The vertical singlet–triplet gap of 5,6-dihydroxyindole, by partitioning

5,6-Dihydroxyindole, C₈H₇NO₂, has the SMILES Oc1cc2cc[nH]c2cc1O, whose order numbers its heavy atoms. It is held planar, with these (y, z) in Å: O1 (1.23, −2.90), C2 (0.65, −1.64), C3 (1.36, −0.45), C4 (0.65, 0.76), C5 (1.02, 2.15), C6 (−0.14, 2.88), N7 (−1.22, 2.02), C8 (−0.77, 0.72), C9 (−1.49, −0.48), C10 (−0.77, −1.66), O11 (−1.42, −2.87), H on O1 (2.20, −2.81), H on O11 (−0.73, −3.56). The other hydrogens lie on the outer bisectors, with C–H = 1.09 Å and N–H = 1.01 Å. Ĥ is the Coulomb Hamiltonian of 8 of its 14 valence π electrons (70 electrons in all are frozen) in 8 orbitals: π₄² π₅² π₆² π₇² of Hartree–Fock (RHF) in 6-31G, and the 4 virtual π combinations closest to the STO-3G space. Its rounded integrals define a finite-basis problem, not the continuum one. Energies are in mEh, with totals counted from E(RHF) = −510.976 Eh. The Fock levels are π₄ −441 (21% on C3), π₅ −383 (26% on C5), π₆ −296 (20% on C2), π₇ −274 (21% on C6), π₈ 200 (25% on C3), π₉ 249, π₁₀ 332 (33% on C5) and π₁₁ 467 (22% on C4). Percentages are uncertified weights of orbitals on atoms and, below, of vectors in excitations i → a of the RHF determinant (only the largest are listed). The active orbitals are then relaxed to minimize the mean energy of the two states below (CASSCF), and keep their names.

Bound G = E(triplet) − E(singlet) between the lowest states of each spin in these orbitals (labels in Cs), from growing sets of perturbatively selected configurations. Bounds are rounded outwards. Widths are taken from the printed bounds; other table entries, intermediate steps and diagnostics use unrounded values.

As an exception, the bounds on G come from the printed bounds on the two energies. The Ritz bound U is rounded up.

Each set starts from the heaviest configuration in its spin's lowest state, as found by an untimed diagonalization. The kept configurations give a Ritz bound U, with residual r. Replacing Ĥ's block among the others by anything smaller gives a lower bound, as a small Schur complement. Two choices are a flat floor q, and a scaled diagonal U + κ(D − U), with D each configuration's mean energy. The best q and κ are found from that whole block, and proved by Cholesky factorizations. For small r, the scaled bound is usually about U − e₂/κ, where e₂ = Σr²/(D − U) is the second-order correction.

The singlet (1764 ¹A′ states) starts from RHF's occupations. Its largest second-order terms are 9.46 (π₆ π₇ → π₈ π₉), 5.04 (π₇² → π₈²) and 4.56 (π₅ π₇ → π₈ π₁₀). With a residual norm of 229.82 and q = 112, the flat bound is 56.65 − √(55.35² + 229.82²) ≈ −179.8.
kept | ms | U | ‖r‖ | q | flat bound | e₂ | κ | scaled bound | state that limits κ
1 | 1500 | 1.3 | 230 | 112 | −179.8 | 72.5 | 0.24 | −155.6 | 25% π₆ → π₈
6 | 1300 | −17.1 | 205 | 112 | −169.1 | 50.2 | 0.27 | −138.2 | 24% π₆ → π₈
28 | 1300 | −46.4 | 158 | 129 | −148.8 | 25.8 | 0.35 | −112.1 | 21% π₆ → π₈
108 | 1200 | −69.8 | 83.8 | 171 | −106.3 | 5.03 | 0.46 | −82.2 | 19% π₇ → π₉
313 | 1300 | −73.7 | 54.7 | 225 | −86.9 | 1.92 | 0.54 | −77.7 | 8.8% π₆ → π₈
794 | 2400 | −75.64 | 23.5 | 486 | −76.77 | 0.309 | 0.68 | −76.13 | 1.3% π₄ π₆² π₇² → π₈² π₉² π₁₀
With 313 kept, the scaled bound is 1.7 under the uncertified −75.982, and the flat one 11. Plain U − e₂ is no bound: with 1 kept it gives −71.2, above that −75.982.

The triplet (2352 ³A′ states) starts from π₇ → π₈. Left outside is a state that is 53% π₆ → π₈, too low for a useful κ. With a residual norm of 217.55 and q = 88, the flat bound is 127.54 − √(39.54² + 217.55²) ≈ −93.6.
kept | ms | U | ‖r‖ | q | flat bound | e₂ | κ | scaled bound | state that limits κ
1 | 1400 | 167.1 | 218 | 88 | −93.6 | – | – | – | 53% π₆ → π₈
7 | 1700 | 139.9 | 218 | 134 | −84.4 | – | – | – | 78% π₆ → π₉
33 | 4000 | 111.9 | 185 | 212 | −43.2 | 43.5 | 0.25 | −5.1 | 35% π₄ → π₈
133 | 2700 | 85.5 | 140 | 321 | 9.2 | 19.8 | 0.41 | 37.2 | 16% π₆ π₇ → π₈²
400 | 3000 | 68.1 | 84.7 | 391 | 40.8 | 5.66 | 0.53 | 55.9 | 1.5% π₆² π₇² → π₈² π₉ π₁₁
1060 | 5300 | 62.6 | 41.4 | 609 | 58.9 | 1.10 | 0.65 | 60.6 | 1.5% π₄ π₅ π₆ π₇ → π₉² π₁₀ π₁₁
With 400 kept, the scaled bound is 5.4 under the uncertified 61.263, and the flat one 20. Plain U − e₂ is no bound: with 33 kept it gives 68.4, above that 61.263. Ignoring the signs outside the kept 400, as Gershgorin's discs do, would cut κ from 0.53 to −1.44.

Row by row, with the better lower bound, G lies in [−94.9, 322.7], [−67.3, 278.1], [41.3, 224.0], [107.0, 167.7], [129.6, 145.8] and [136.24, 138.73]. The last is [3.707, 3.776] eV, with a width of 1.8% of the uncertified |G| = 137.2 mEh. In this space the singlet is lower, as row 3 is the first to show.